The mixture A₅B in a three-dimensional trap, with Coulomb forces

Five bosons A of mass 1 and one particle B of mass 4 move in ℝ³, each with p²/2m + ½mx² (ħ = ω = 1). A pair at distance r has V = 1/r for AA and V = 0.5/r for AB. E is the ground-state energy.

Bounds, including those on the pairs' levels, are rounded outwards (lower ones down, upper ones up). The gap and percentages come from the printed numbers.

The total mass is 5 + 4 = 9. Post's identity makes H − 3/2 a sum of pair terms ½wp² + ½kr² + V, with k = mm′/9 and w = (m + m′)²/(9mm′). Bazley's projection certifies their levels.
pair | number | k | w | √(wk) | first order | level ≥
AA | 10 | 1/9 | 4/9 | 0.2222 | 0.3333 + 0.7979 | 0.9251
AB | 5 | 4/9 | 25/36 | 0.55556 | 0.8333 + 0.5046 | 1.2900
So E ≥ 1.5 + 10 × 0.9251 + 5 × 1.2900 = 17.2010.

The internal kinetic energy of A₅ can be reshared, since any normalized mix of pᵢ − P/N, pⱼ − P′/N′ and two species' relative momentum is conjugate to r, with P and P′ their total momenta. A share s from N bosons of total mass M gives like pairs w = 4s/M, and n unlike pairs √w = Σ√(s(N − 1)²/Mn) + √((M + M′)²/9MM′n). A gives 0.44 (was 5/9) to AA and 0.56 (was 4/9) to AB (0.30 s to optimize).
pair | w, rounded down | √(wk) | first order | level ≥
AA | 0.44 × 4/5 ≥ 0.35200 | 0.197765 | 0.2966 + 0.8458 | 0.9013
AB | [√(0.56 × 16/25) + √(9/100)]² ≥ 0.80759 | 0.5991 | 0.8987 + 0.4859 | 1.3427
Now E ≥ 1.5 + 10 × 0.9013 + 5 × 1.3427 = 17.2265.

From above take exp(−½Σar²), with a = 0.037 for AA and 0.37 for AB. A pair has ⟨r²⟩ = (3/2)R and ⟨1/r⟩ = 2/√(πR), where R is its resistance in a network of conductances a. Modes within A have stiffness 5 × 0.037 + 1 × 0.37 = 0.555. Energies are rounded up.
pair | R | (3/4)a(1/m + 1/m′) | (3/4)kR | ⟨V⟩ | all such pairs
AA | 2/0.555 ≈ 3.603604 | 0.0555 | 0.3004 | 0.5945 | 9.5040
AB | (4/5)/0.555 + 1/1.850 ≈ 1.982 | 0.3469 | 0.6607 | 0.4008 | 7.0420
With the centre of mass, E ≤ 18.0460.

So 17.2265 ≤ E ≤ 18.0460. The gap 0.8195 is 10% of the trial state's Σ|⟨V⟩| = 7.95, and resharing closed 3% of Post's. Gaussians of the unrounded widths overshoot the reshared levels by totals of 0.6686 for AA and 0.1220 for AB, leaving 0.0289 for the trial state's extra kinetic energy and rounding.

Scaling every V gives:
V for AB | A's share to AB | Post | reshared | upper
0.1/r | 0.52 | 10.965 | 10.978 | 11.027
2/r | 0.49 | 33.270 | 33.274 | 37.539